Forces and potentials from energy bounds for ¹A₁, ³B₂ and ¹B₂ in He₃⁴⁺ (isosceles triangle with apex angle 90°, R = 0.8 bohr)

Two electrons move in the continuum around fixed nuclei: He(1) and He(3) are each a distance R from He(2), at an angle of 90°, where R = 0.8. In atomic units Ĥ = h₁ + h₂ + 1/r₁₂, with h = −∇²/2 − 2/r_He(1) − 2/r_He(2) − 2/r_He(3). Energies omit the nuclear repulsion, 2·4/0.8 + 4/1.131 ≈ 13.54. The point group is C2v, with He(1) at (0, 0.57, −0.19), He(2) at (0, 0, 0.38) and He(3) at (0, −0.57, −0.19). In each of the sectors ¹A₁ (totally symmetric), ³B₂ (transforming like y) and ¹B₂, the levels are E₀ ≤ E₁ ≤ …, with each multiplet counted once. What does an enclosure of E₀ prove about the exact state?

Bounds are rounded outwards (lower ones and ρ down, upper ones up), and the factor 2λ + 2c − s is rounded up. Relative widths come from the printed numbers.

Certified lower bounds on the levels of h include −7.368 (1a₁), −4.863 (1b₂), −4.103 (2a₁), −2.776 (3a₁), −2.121 (2b₂) and −1.973 (3b₂). Their sums bound the levels of Ĥ, as the repulsion is positive. Bazley's projection, 1/r₁₂ ≥ (Q r₁₂ Q)⁻¹ with Q spanned by the pairs of 40 orbitals, restores part of it:

sector | some low configurations without repulsion | Bazley's E₀ ≥ | Bazley's E₁ ≥
¹A₁ | (1a₁)² −14.736, 1a₁ 2a₁ −11.471, 1a₁ 3a₁ −10.144 | −13.387 | −10.300
³B₂ | 1a₁ 1b₂ −12.231, 1a₁ 2b₂ −9.489, 1a₁ 3b₂ −9.341 | −11.344 | −8.909
¹B₂ | 1a₁ 1b₂ −12.231, 1a₁ 2b₂ −9.489, 1a₁ 3b₂ −9.341 | −10.944 | −8.895

A normalized ψ of K correlated Gaussians has λ = ⟨Ĥ⟩ and r = (Ĥ − λ)ψ. Even with half its kinetic energy, h is certified to stay above −9.7. So with T the electrons' kinetic energy and any s > 0, Ĥ + c ≥ (T + s)/2 for c = 19.4 + s/2. Given ρ ≤ E₁ and μ ≥ ⟨r|(Ĥ + c)⁻¹|r⟩, the weighted Temple inequality bounds λ − E₀ by ε = μ(ρ + c)/(ρ − λ). Where Bazley's bound on E₀ is closer, ε is the distance to that. The part χ of ψ orthogonal to the exact state lies above ρ and has ⟨χ|Ĥ − E₀|χ⟩ ≤ ε, so ‖χ‖² ≤ b = ε/(ρ − λ) and ⟨χ|T|χ⟩ ≤ τ = 2ε + (2λ + 2c − s)b. By hydrogen's inequality ⟨χ|1/r|χ⟩ ≤ ‖χ‖‖∇χ‖, its 1/r₁₂ is at most √(bτ), and its Σ1/r over both electrons twice that. For an operator A ≥ 0, √⟨A⟩ obeys the triangle inequality, so the exact mean lies between the two values (√⟨ψ|A|ψ⟩ ± √⟨χ|A|χ⟩)², once the larger is divided by 1 − b. Each step is rounded outwards, with μ covering the rounding of λ, and each ± has one more unit in its last digit for the rounding of the root before it.

¹A₁ has ρ = −10.3, s = 5 and c = 21.9. Some smaller bases give:

K | λ | μ | ε | b | τ | √(T in ψ) ± √τ | exact T
32 | −13.31305 | 0.00196 | 0.00755 | 0.00251 | 0.0457 | 2.343 ± 0.215 | [4.5, 6.6]
64 | −13.313715 | 0.000221 | 0.000851 | 0.000283 | 0.00515 | 2.3437 ± 0.0719 | [5.16, 5.84]
128 | −13.3137918 | 2.00×10⁻⁵ | 0.0000770 | 2.56×10⁻⁵ | 0.000466 | 2.3437 ± 0.0217 | [5.39, 5.60]

At K = 256 (43 s), λ = −13.3137980 and μ = 2.84×10⁻⁶. Rounding up, ε = 0.0000110, b = 0.0000110/3.0137980 = 3.65×10⁻⁶, τ = 2·0.0000110 + 12.18·3.65×10⁻⁶ = 6.65×10⁻⁵ and √(bτ) = 1.56×10⁻⁵.

A | mean in ψ | its root ± √(bound in χ) | exact mean | relative width
T | 5.493006 | 2.34372 ± 0.00817 | [5.454, 5.532] | 1.4%
1/r₁₂ | 1.327885 | 1.15234 ± 0.00396 | [1.318, 1.338] | 1.5%
Σ1/r_He(1) | 3.104388 | 1.76193 ± 0.00560 | [3.084, 3.125] | 1.3%
Σ1/r_He(2) | 3.858569 | 1.96432 ± 0.00560 | [3.836, 3.881] | 1.2%

³B₂ has ρ = −8.909, s = 5 and c = 21.9. Some smaller bases give:

K | λ | μ | ε | b | τ | √(T in ψ) ± √τ | exact T
32 | −11.32090 | 0.00182 | 0.00981 | 0.00407 | 0.0854 | 2.586 ± 0.294 | [5.2, 8.4]
64 | −11.32156 | 0.000193 | 0.00104 | 0.000432 | 0.00907 | 2.5863 ± 0.0954 | [6.20, 7.20]
128 | −11.321629 | 2.38×10⁻⁵ | 0.000129 | 5.35×10⁻⁵ | 0.00113 | 2.5863 ± 0.0338 | [6.51, 6.87]

At K = 256 (43 s), λ = −11.3216375 and μ = 2.92×10⁻⁶. Rounding up, ε = 0.0000158, b = 0.0000158/2.4126375 = 6.55×10⁻⁶, τ = 2·0.0000158 + 16.16·6.55×10⁻⁶ = 0.000138 and √(bτ) = 3.01×10⁻⁵.

A | mean in ψ | its root ± √(bound in χ) | exact mean | relative width
T | 6.68904 | 2.5863 ± 0.0119 | [6.62, 6.76] | 2.1%
1/r₁₂ | 0.876296 | 0.93611 ± 0.00550 | [0.866, 0.887] | 2.4%
Σ1/r_He(1) | 3.179402 | 1.78309 ± 0.00777 | [3.151, 3.208] | 1.8%
Σ1/r_He(2) | 3.084682 | 1.75633 ± 0.00777 | [3.057, 3.113] | 1.8%

¹B₂ has ρ = −8.895, s = 5 and c = 21.9. Some smaller bases give:

K | λ | μ | ε | b | τ | √(T in ψ) ± √τ | exact T
32 | −10.8546 | 0.00276 | 0.0184 | 0.00939 | 0.198 | 2.514 ± 0.446 | [4.2, 8.9]
64 | −10.85569 | 0.000333 | 0.00221 | 0.00113 | 0.0238 | 2.514 ± 0.156 | [5.5, 7.2]
128 | −10.855816 | 4.20×10⁻⁵ | 0.000279 | 0.000143 | 0.00301 | 2.5137 ± 0.0550 | [6.04, 6.60]

At K = 256 (42 s), λ = −10.8558308 and μ = 5.67×10⁻⁶. Rounding up, ε = 0.0000377, b = 0.0000377/1.9608308 = 1.93×10⁻⁵, τ = 2·0.0000377 + 17.09·1.93×10⁻⁵ = 0.000406 and √(bτ) = 8.86×10⁻⁵.

A | mean in ψ | its root ± √(bound in χ) | exact mean | relative width
T | 6.31880 | 2.5137 ± 0.0203 | [6.21, 6.43] | 3.5%
1/r₁₂ | 1.255428 | 1.12046 ± 0.00943 | [1.234, 1.277] | 3.4%
Σ1/r_He(1) | 3.02173 | 1.7383 ± 0.0135 | [2.974, 3.069] | 3.1%
Σ1/r_He(2) | 3.17157 | 1.7809 ± 0.0135 | [3.123, 3.220] | 3.1%

The total energy E is E₀ ∈ [λ − ε, λ] plus the centres' own [13.5355, 13.5356]. The virial theorem gives the force on a uniform stretch, −R dE/dR = E + ⟨T⟩:

state | E | E + ⟨T⟩ | dE/dR | the frame tends to
¹A₁ | [0.2216, 0.2219] | [5.6756, 5.7539] | [−7.193, −7.094] | expand
³B₂ | [2.2138, 2.2140] | [8.8338, 8.9740] | [−11.22, −11.04] | expand
¹B₂ | [2.6796, 2.6798] | [8.8896, 9.1098] | [−11.39, −11.11] | expand

The exact means are ordered as follows.
T: ¹A₁ < ¹B₂ < ³B₂
1/r₁₂: ³B₂ < ¹B₂ < ¹A₁
Σ1/r_He(1): ¹B₂ < ¹A₁ < ³B₂
Σ1/r_He(2): ³B₂ < ¹B₂ < ¹A₁